Where Temple's bound loses for ¹Σ⁺, ³Σ⁺ and ³Π in LiHeH₂⁵⁺ (line, R = 0.8 bohr)

Two electrons move in the continuum around fixed nuclei: He, H(1), Li and H(2) lie on a line in that order, with spacing R, where R = 0.8. In atomic units Ĥ = h₁ + h₂ + 1/r₁₂, with h = −∇²/2 − 2/r_He − 1/r_H(1) − 3/r_Li − 1/r_H(2). Energies omit the nuclear repulsion, 2/0.8 + 2·3/0.8 + 1/1.6 + 6/1.6 + 2/2.4 ≈ 15.208. The point group is C∞v, of whose rotations about the z axis only multiples of 45° are used to sort the states. In each of the sectors ¹Σ⁺ (totally symmetric), ³Σ⁺ and ³Π (transforming like x), the levels are E₀ ≤ E₁ ≤ …, with each multiplet counted once. How is a trial function's residual spread over kinetic energy, and what does weighting it gain?

Bounds are rounded outwards (lower ones and ρ down, upper ones up), and gaps and percentages come from the printed numbers. Gaps, w and w·m are rounded up, and shares of ‖r‖² down.

Certified lower bounds on the levels of h include −8.268 (1σ), −5.729 (2σ), −3.935 (3σ), −3.786 (1π), −3.172 (4σ), −2.631 (2π) and −1.996 (3π). Their sums bound the levels of Ĥ, as the repulsion is positive. Bazley's projection, 1/r₁₂ ≥ (Q r₁₂ Q)⁻¹ with Q spanned by the pairs of 38 orbitals, restores part of it:

sector | some low configurations without repulsion | Bazley's E₀ ≥ | Bazley's E₁ ≥
¹Σ⁺ | (1σ)² −16.536, 1σ 2σ −13.997, 1σ 3σ −12.203 | −14.940 | −13.081
³Σ⁺ | 1σ 2σ −13.997, 1σ 3σ −12.203, 1σ 4σ −11.440 | −13.254 | −11.393
³Π | 1σ 1π −12.054, 1σ 2π −10.899, 1σ 3π −10.264 | −11.244 | −10.295

For a normalized ψ of K symmetrized correlated Gaussians, λ = ⟨Ĥ⟩ is an upper bound and r = (Ĥ − λ)ψ is the residual. If λ < ρ ≤ E₁, then (Ĥ − E₀)(Ĥ − ρ) ≥ 0, which gives Temple's E₀ ≥ λ − ‖r‖²/(ρ − λ). Even with half its kinetic energy, h is certified to stay above −13.8. So with T the electrons' kinetic energy and any s > 0, Ĥ + c ≥ (T + s)/2 for c = 27.6 + s/2. Dividing the product by Ĥ + c discounts the residual's short wavelengths, and gives the weighted bound E₀ ≥ λ − μ(ρ + c)/(ρ − λ) for a certified μ ≥ 2⟨r|(T + s)⁻¹|r⟩. Both norms are rounded up far enough to cover the rounding of λ.

Both norms come from m(t) = ⟨r|exp(−tT)|r⟩, in which kinetic energies above about 1/t are damped: ‖r‖² = m(0), and μ must be at least 2∫exp(−st)m(t)dt over t > 0. That integrand is convex, so trapezoids overestimate it, and any μ ≥ Σ w·m will do. The weight w is exp(−st) times the lengths of the intervals beside t, with 2/s for the unbounded one. Each sector's first table has m for several bases, and that sum for the largest, all rounded up. Its second compares some smaller bases' gaps with their error, estimated by the height δ of their λ above the best one.

¹Σ⁺ has ρ = −13.081, s = 5 and c = 30.1:

t | m, K = 16 | m, K = 64 | m, K = 256 | w | w·m
0 | 11.3 | 2.99 | 0.413 | 1.00×10⁻⁶ | 4.13×10⁻⁷
1×10⁻⁶ | not computed | not computed | 0.0551 | 5.00×10⁻⁶ | 2.76×10⁻⁷
5×10⁻⁶ | not computed | not computed | 0.0231 | 1.90×10⁻⁵ | 4.39×10⁻⁷
2×10⁻⁵ | not computed | 0.482 | 0.00832 | 9.50×10⁻⁵ | 7.91×10⁻⁷
0.0001 | 4.00 | 0.182 | 0.00236 | 0.000480 | 1.14×10⁻⁶
0.0005 | 1.80 | 0.0658 | 0.000685 | 0.00190 | 1.31×10⁻⁶
0.002 | 0.894 | 0.0246 | 0.000225 | 0.00941 | 2.12×10⁻⁶
0.01 | 0.242 | 0.00674 | 4.89×10⁻⁵ | 0.0457 | 2.24×10⁻⁶
0.05 | 0.0374 | 0.000934 | 5.66×10⁻⁶ | 0.148 | 8.38×10⁻⁷
0.2 | 0.00603 | 8.20×10⁻⁵ | 5.15×10⁻⁷ | 0.203 | 1.05×10⁻⁷

The sum is at most 9.68×10⁻⁶. With μ = 9.68×10⁻⁶ and λ = −14.8113165 the gap is 9.68×10⁻⁶·17.019/1.7303165 ≤ 0.0000953, against Temple's 0.413/1.7303165 ≤ 0.239. So E₀ ∈ [−14.8114118, −14.8113165].

K | λ | δ | ‖r‖² | μ | Temple gap/δ | weighted gap/δ
4 | −14.662 | 0.149 | 25.9 | 0.245 | 110 | 18
8 | −14.754 | 0.0573 | 18.3 | 0.116 | 191 | 21
16 | −14.796 | 0.0153 | 11.3 | 0.0328 | 431 | 21
32 | −14.8085 | 0.00282 | 5.16 | 0.00680 | 1059 | 24
64 | −14.81092 | 0.000397 | 2.99 | 0.00102 | 4354 | 25

³Σ⁺ has ρ = −11.393, s = 5 and c = 30.1:

t | m, K = 16 | m, K = 64 | m, K = 256 | w | w·m
0 | 9.82 | 2.81 | 0.423 | 1.00×10⁻⁶ | 4.23×10⁻⁷
1×10⁻⁶ | not computed | not computed | 0.0574 | 5.00×10⁻⁶ | 2.87×10⁻⁷
5×10⁻⁶ | not computed | not computed | 0.0215 | 1.90×10⁻⁵ | 4.09×10⁻⁷
2×10⁻⁵ | not computed | 0.706 | 0.00777 | 9.50×10⁻⁵ | 7.39×10⁻⁷
0.0001 | not computed | 0.282 | 0.00248 | 0.000480 | 1.20×10⁻⁶
0.0005 | 1.81 | 0.0885 | 0.000872 | 0.00190 | 1.66×10⁻⁶
0.002 | 0.898 | 0.0286 | 0.000320 | 0.00941 | 3.02×10⁻⁶
0.01 | 0.291 | 0.00723 | 7.06×10⁻⁵ | 0.0457 | 3.23×10⁻⁶
0.05 | 0.0478 | 0.000903 | 7.79×10⁻⁶ | 0.148 | 1.16×10⁻⁶
0.2 | 0.00671 | 7.91×10⁻⁵ | 5.80×10⁻⁷ | 0.203 | 1.18×10⁻⁷

The sum is at most 1.23×10⁻⁵. With μ = 1.23×10⁻⁵ and λ = −13.236509 the gap is 1.23×10⁻⁵·18.707/1.843509 ≤ 0.000125, against Temple's 0.423/1.843509 ≤ 0.230. So E₀ ∈ [−13.236634, −13.236509].

K | λ | δ | ‖r‖² | μ | Temple gap/δ | weighted gap/δ
2 | −12.782 | 0.455 | 30.7 | 0.661 | 49 | 20
4 | −13.037 | 0.200 | 22.5 | 0.278 | 68 | 16
8 | −13.160 | 0.0765 | 17.3 | 0.124 | 128 | 17
16 | −13.218 | 0.0185 | 9.82 | 0.0387 | 291 | 21
32 | −13.2329 | 0.00361 | 4.75 | 0.00811 | 715 | 23

³Π has ρ = −10.295, s = 5 and c = 30.1 (its Gaussians also reach ³Φ, which Bazley's bound puts above −9.358):

t | m, K = 16 | m, K = 64 | m, K = 256 | w | w·m
0 | 5.65 | 2.01 | 0.395 | 5.00×10⁻⁶ | 1.98×10⁻⁶
5×10⁻⁶ | not computed | not computed | 0.0205 | 2.00×10⁻⁵ | 4.10×10⁻⁷
2×10⁻⁵ | not computed | 0.342 | 0.00900 | 9.50×10⁻⁵ | 8.55×10⁻⁷
0.0001 | not computed | 0.109 | 0.00384 | 0.000480 | 1.85×10⁻⁶
0.0005 | 0.750 | 0.0408 | 0.00175 | 0.00190 | 3.33×10⁻⁶
0.002 | 0.429 | 0.0173 | 0.000823 | 0.00941 | 7.75×10⁻⁶
0.01 | 0.150 | 0.00555 | 0.000279 | 0.0457 | 1.28×10⁻⁵
0.05 | 0.0304 | 0.00101 | 5.43×10⁻⁵ | 0.148 | 8.04×10⁻⁶
0.2 | 0.00392 | 0.000113 | 6.00×10⁻⁶ | 0.203 | 1.22×10⁻⁶

The sum is at most 3.83×10⁻⁵. With μ = 3.83×10⁻⁵ and λ = −11.225514 the gap is 3.83×10⁻⁵·19.805/0.930514 ≤ 0.000816, against Temple's 0.395/0.930514 ≤ 0.425. So E₀ ∈ [−11.226330, −11.225514].

K | λ | δ | ‖r‖² | μ | Temple gap/δ | weighted gap/δ
2 | −10.956 | 0.270 | 23.2 | 0.388 | 130 | 43
4 | −11.091 | 0.135 | 16.2 | 0.158 | 151 | 29
8 | −11.185 | 0.0405 | 11.0 | 0.0672 | 305 | 37
16 | −11.215 | 0.0105 | 5.65 | 0.0205 | 585 | 42
32 | −11.2234 | 0.00211 | 3.23 | 0.00459 | 1649 | 46

At most 2.72 m(t) of ‖r‖² can lie at kinetic energies T < 1/t, so the rest lies higher. That share is shown for the largest basis, using a lower bound on its ‖r‖². The table also gives the factors by which the error and the two norms fall as K grows, and the enclosure's width relative to the ionization energy (the ion's ground energy, from a separate trial function, less this level's upper bound: −8.266 + 14.811 = 6.545 for ¹Σ⁺, −8.266 + 13.236 = 4.970 for ³Σ⁺, −8.266 + 11.225 = 2.959 for ³Π).

sector | share of ‖r‖² | K | δ falls by | μ by | ‖r‖² by | width | seconds for the largest basis
¹Σ⁺ | 1 − 2.72·0.0231/0.412 ≥ 84% at T > 200000 | 16 → 64 | 39 | 32 | 3.8 | 0.0015% | 66
³Σ⁺ | 1 − 2.72·0.0215/0.422 ≥ 86% at T > 200000 | 8 → 32 | 21 | 15 | 3.6 | 0.0025% | 66
³Π | 1 − 2.72·0.0205/0.393 ≥ 85% at T > 200000 | 8 → 32 | 19 | 15 | 3.4 | 0.028% | 110